Interstitial ordering on the sodalite net, with a hard core, V₂, V₃ and V₄

The infinite sodalite net has sites (2,1,0), (1,2,0), (2,0,1), (0,2,1), (1,0,2), (0,1,2), repeated with periods (2,2,2), (2,−2,2) and (−2,2,2), with metric R² = x² + y² + z². Each site has an occupation n = 0 or 1, and H = Σ V nᵢnⱼ, counting each pair once, with couplings labelled by symmetry class. No two particles may form a pair of class 1. The particles model guest atoms in the tetrahedral holes of a bcc metal, ignoring any lower symmetry of the host.

class | R² | example | pairs per site
1 | 2 | (2,1,0) to (1,2,0) | 2
2 | 4 | (2,−1,0) to (2,1,0) | 1
3 | 6 | (1,2,0) to (2,0,1) | 4
4 | 8 | (2,1,0) to (0,1,2) | 2

Bound the least energy per site E₀ at each filling θ from 0 to close packing, for (V₂, V₃, V₄) = (20, 7, 13), (6, 1, 1), (−5, 2, 1), (6, 4, 5), (10, −3, 3) and (10, 7, −6).

With spatial averages θ = ⟨n⟩ and P = ⟨nᵢnⱼ⟩, the energy per site is E = V₂P₂ + 4V₃P₃ + 2V₄P₄. An inequality that holds in every state of a small cluster can be averaged over all the cluster's symmetry images. That makes it a linear constraint on these moments in any configuration, periodic or not. Below, a, b, c, … are the values on a cluster's sites, in order, and brackets give the classes of their pairs. Coexisting domains of two structures attain the chord between their points (θ, E). Kanamori's method proves a chord to be E₀ by writing E minus the chord as a sum of nonnegative terms.

For (20, 7, 13), E = 20P₂ + 28P₃ + 26P₄. A search of periodic cells suggests these structures, with moments (θ, P₂, P₃, P₄):
I: the empty lattice; (0, 0, 0, 0); E = 0
II: particles only at (2,1,0), with periods (2,2,2), (2,−2,2), (−2,2,2) (6-site cell); (1/6, 0, 0, 0); E = 0
III: particles only at (2,0,−1), (1,2,0), (0,1,2), with periods (2,2,2), (2,−2,2), (4,0,−4) (12-site cell); (1/4, 0, 1/12, 0); E = 7/3
IV: particles only at (2,0,−1), (1,−2,0), (1,2,0), (−2,0,1), (0,−1,2), (3,0,2), (0,1,2), with periods (4,4,0), (4,0,4), (0,4,4) (24-site cell); (7/24, 1/12, 1/8, 0); E = 31/6
V: particles only at (0,1,−2), (0,3,−2), (2,0,−1), (2,4,−1), (1,−2,0), (3,−2,0), (1,2,0), (2,0,1), (2,4,1), (0,1,2), (0,3,2), (0,−2,3), (2,−1,4), (1,2,4), (3,2,4), (2,5,4), (0,−2,5), with periods (4,0,0), (0,8,0), (0,0,8) (48-site cell); (17/48, 5/24, 5/24, 0); E = 10
VI: particles only at (1,2,0), (3,2,0), (2,0,1), (0,1,2), (0,3,2), (2,0,3), with periods (4,0,0), (0,4,0), (0,0,4) (12-site cell); (1/2, 1/2, 1/2, 0); E = 24

Chord I–II is exact, as E = 20P₂ + 28P₃ + 26P₄ ≥ 0.
On the regular hexagon a (2,1,0), b (1,2,0), c (2,0,1), d (0,2,1), e (1,0,2), f (0,1,2) [ab, ac, bd, ce, df, ef excluded; ad, ae, bc, bf, cf, de in class 3; af, be, cd in 4], the integer N = a+b+c+d+e+f has ⟨N⟩ = 6θ and ⟨N²⟩ = 6θ + 12P₃ + 6P₄, so (N−1)(N−2) ≥ 0 gives L₁ = 1 − 6θ + 6P₃ + 3P₄ ≥ 0.
Chord II–III is exact, as E − (28θ − 14/3) = (14/3)L₁ + 20P₂ + 12P₄ ≥ 0.
On the square a (2,0,−1), b (2,−1,0), c (2,1,0), d (2,0,1) [ab, ac, bd, cd excluded; ad, bc in 2], N = a+b+c+d has ⟨N⟩ = 4θ and ⟨N²⟩ = 4θ + 4P₂, so (N−1)(N−2) ≥ 0 gives L₂ = 1 − 4θ + 2P₂ ≥ 0.
Chord III–IV is exact, as E − (68θ − 44/3) = (14/3)L₁ + 10L₂ + 12P₄ ≥ 0.
On a (2,1,0), b (1,2,0), c (2,0,1), d (0,2,1) [ab, ac, bd excluded; ad, bc in 3; cd in 4], N = a+b+c+d has ⟨N⟩ = 4θ and ⟨N²⟩ = 4θ + 4P₃ + 2P₄, so (N−1)(N−2) ≥ 0 gives L₃ = 1 − 4θ + 2P₃ + P₄ ≥ 0.
Chord IV–V is not proved: E − ((232/3)θ − 160/9) = (28/9)L₁ + 10L₂ + (14/3)L₃ + 12P₄ ≥ 0 falls 7/18 short, at moments (1/3, 1/6, 1/6, 0) for which no structure was found.
Chord V–VI is exact, as E − (96θ − 24) = 10L₂ + 14L₃ + 12P₄ ≥ 0.
On (2,−1,0), (2,1,0) [in class 2], L₄ = ⟨b(1−a)⟩ = θ − P₂ ≥ 0.
Also 1/2 − θ = (1/2)L₂ + L₄, so VI is close-packed.

So at chemical potential μ the ground state has θ = 1/6 for 0 < μ < 28 and θ = 1/4 for 28 < μ < 68. This leaves out the structures next to an unproved chord. A linear program at fixed θ also bounds E₀, starting from the range that the one-site moment leaves each term alone (Fréchet's inequalities). The table gives its bound at the θ of II, III, IV, V and VI as larger clusters are admitted, and the worst gap there, relative to |E| = 24 of VI.

θ | 1/6 | 1/4 | 7/24 | 17/48 | 1/2 | gap
each term alone (Fréchet) | 0 | 0 | 0 | 0 | 0 | 100%
plus L on ≤ 4 sites | 0 | 0 | 4 | 10 | 24 | 9.7%
plus L on ≤ 6 sites | 0 | 7/3 | 31/6 | 10 | 24 | 0

For (6, 1, 1), E = 6P₂ + 4P₃ + 2P₄. The candidates are:
I: θ = 0, E = 0
II: θ = 1/6, E = 0
III: θ = 1/4, E = 1/3
VII: particles only where 3x + z ≡ 1, 7 mod 8 (12-site cell); (1/3, 1/6, 1/12, 1/6); E = 5/3
VI: θ = 1/2, E = 5

Chord I–II is exact, as E = 6P₂ + 4P₃ + 2P₄ ≥ 0.
Chord II–III is exact, as E − (4θ − 2/3) = (2/3)L₁ + 6P₂ ≥ 0.
Chord III–VII is exact, as E − (16θ − 11/3) = (2/3)L₁ + 3L₂ ≥ 0.
Chord VII–VI is exact, as E − (20θ − 5) = 3L₂ + 2L₃ ≥ 0.
So θ = 1/6 for 0 < μ < 4, θ = 1/4 for 4 < μ < 16 and θ = 1/3 for 16 < μ < 20. At θ = 1/2 the linear program's bound, with Fréchet's inequalities always kept, drops from 5 to 2 without L₂ and 13/3 without L₃. No other single L matters there.

For (−5, 2, 1), E = −5P₂ + 8P₃ + 2P₄. The candidates are:
I: θ = 0, E = 0
VIII: particles only at (1,0,2), (3,0,2), with periods (4,0,0), (0,4,0), (0,0,4) (12-site cell); (1/6, 1/6, 0, 0); E = −5/6
IX: particles only where x ≡ 1 mod 2 (6-site cell); (1/3, 1/3, 0, 1/3); E = −1
VI: θ = 1/2, E = 3/2

Chord I–VIII is exact, as E + 5θ = 5L₄ + 8P₃ + 2P₄ ≥ 0.
Chord VIII–IX is exact, as E − (−θ − 2/3) = (2/3)L₁ + 5L₄ + 4P₃ ≥ 0.
On (2,1,0), (2,0,1), (0,2,1) [ab excluded; ac in 3; bc in 4], (a+b−c)(a+b−c−1) ≥ 0 gives L₅ = θ − P₃ − P₄ ≥ 0.
Chord IX–VI is exact, as E − (15θ − 6) = 6L₃ + 5L₄ + 4L₅ ≥ 0.
So θ = 1/6 for −5 < μ < −1 and θ = 1/3 for −1 < μ < 15. At θ = 1/2 the linear program's bound drops from 3/2 to −1/2 without L₃ and 1/2 without L₅. No other single L matters there.

For (6, 4, 5), E = 6P₂ + 16P₃ + 10P₄. The candidates are:
I: θ = 0, E = 0
II: θ = 1/6, E = 0
III: θ = 1/4, E = 4/3
IV: θ = 7/24, E = 5/2
X: particles only at (2,0,−1), (1,2,0), (0,1,2), (0,3,2), with periods (2,2,2), (2,−2,2), (4,0,−4) (12-site cell); (1/3, 1/6, 1/8, 1/12); E = 23/6
V: θ = 17/48, E = 55/12
VI: θ = 1/2, E = 11

Chord I–II is exact, as E = 6P₂ + 16P₃ + 10P₄ ≥ 0.
Chord II–III is exact, as E − (16θ − 8/3) = (8/3)L₁ + 6P₂ + 2P₄ ≥ 0.
Chord III–IV is exact, as E − (28θ − 17/3) = (8/3)L₁ + 3L₂ + 2P₄ ≥ 0.
Chord IV–X is not proved: E − (32θ − 7) = 2L₁ + 3L₂ + 2L₃ + 2P₄ ≥ 0 falls 1/6 short, at moments (1/3, 1/6, 1/6, 0) for which no structure was found.
Chord X–V is not proved: E − (36θ − 25/3) = (4/3)L₁ + 3L₂ + 4L₃ + 2P₄ ≥ 0 falls 1/6 short, at moments (1/3, 1/6, 1/6, 0) for which no structure was found.
Chord V–VI is exact, as E − (44θ − 11) = 3L₂ + 8L₃ + 2P₄ ≥ 0.
So θ = 1/6 for 0 < μ < 16 and θ = 1/4 for 16 < μ < 28. This leaves out the structures next to an unproved chord. At θ = 1/2 the linear program's bound drops from 11 to 8 without L₂ and 25/3 without L₃. No other single L matters there.

For (10, −3, 3), E = 10P₂ − 12P₃ + 6P₄. The candidates are:
I: θ = 0, E = 0
XI: particles only at (1,2,0), (2,0,1), (0,1,2), with periods (4,0,0), (0,4,0), (0,0,4) (12-site cell); (1/4, 0, 1/8, 0); E = −3/2
VI: θ = 1/2, E = −1

On (2,−1,0), (2,1,0), (1,0,2) [ab in 2; ac, bc in 3], (a+b−c)(a+b−c−1) ≥ 0 gives L₆ = θ + P₂ − 2P₃ ≥ 0.
Chord I–XI is exact, as E + 6θ = 6L₆ + 4P₂ + 6P₄ ≥ 0.
Chord XI–VI is exact, as E − (2θ − 2) = 2L₂ + 6L₆ + 6P₄ ≥ 0.
So θ = 1/4 for −6 < μ < 2. At θ = 1/4 the linear program's bound drops from −3/2 to −3 without L₆. No other single L matters there.

For (10, 7, −6), E = 10P₂ + 28P₃ − 12P₄. The candidates are:
I: θ = 0, E = 0
XII: particles only where z ≡ 1 mod 4 (12-site cell); (1/6, 0, 0, 1/6); E = −2
IX: θ = 1/3, E = −2/3
XIII: particles only at (0,1,−2), (0,3,−2), (2,0,−1), (−2,1,0), (1,2,0), (3,2,0), (−2,3,0), (2,0,1), (0,1,2), (0,3,2), with periods (0,4,0), (4,0,4), (4,0,−4) (24-site cell); (5/12, 1/3, 1/4, 1/6); E = 25/3
VI: θ = 1/2, E = 19

Chord I–XII is exact, as E + 12θ = 12L₅ + 10P₂ + 40P₃ ≥ 0.
On a (2,0,−1), b (2,−1,0), c (2,1,0), d (1,2,0), e (3,2,0), f (2,0,1), g (1,0,2), add these lines, whose means follow the arrows:
  d − (a + b + c + e + f) → −4θ
  af + bc + de → 3P₂
  2bg + ad + ae + ef − df → 4P₃
  −2dg → −2P₄
  be − bd → 0, in a further class 5, with R² = 10
Over 36 allowed states the least sum is −1, so L₇ = 1 − 4θ + 3P₂ + 4P₃ − 2P₄ ≥ 0.
Chord XII–IX is exact, as E − (8θ − 10/3) = (16/3)L₅ + (10/3)L₇ + 20P₃ ≥ 0.
On a (2,0,−1), b (0,2,−1), c (2,−1,0), d (2,1,0), e (−1,2,0), f (1,2,0), g (2,0,1), k (0,2,1), l (0,−1,2), m (−1,0,2), o (1,0,2), p (0,1,2), add:
  3(d + f + g + k + o + p) − 3(a + b + c + e + l + m) → 0
  3(ag + bk + cd + ef + lp + mo) → 18P₂
  −5(dk + do + fg + fp + gp + ko) → −30P₃
  −3(ab + cl + em) − 12(dp + fo + gk) → −45P₄
  3(ae + al + bc + bm + cm + el) − 3(ap + bo + ck + dm + eg + fl) → 0, in a further class 7, with R² = 14
Over 259 allowed states the least sum is −9, so L₈ = 3 + 6P₂ − 10P₃ − 15P₄ ≥ 0.
Chord IX–XIII is exact, as E − (108θ − 110/3) = (95/3)L₃ + (56/3)L₅ + (5/3)L₈ ≥ 0.
Chord XIII–VI is exact, as E − (128θ − 45) = 5L₂ + 40L₃ + 52L₅ ≥ 0.
So θ = 1/6 for −12 < μ < 8, θ = 1/3 for 8 < μ < 108 and θ = 5/12 for 108 < μ < 128. At θ = 1/2 the linear program's bound drops from 19 to 37/5 without L₃ and 82/5 without L₅. No other single L matters there.

The searches whose results were kept took 0.5 s, with candidate clusters and inequalities already listed.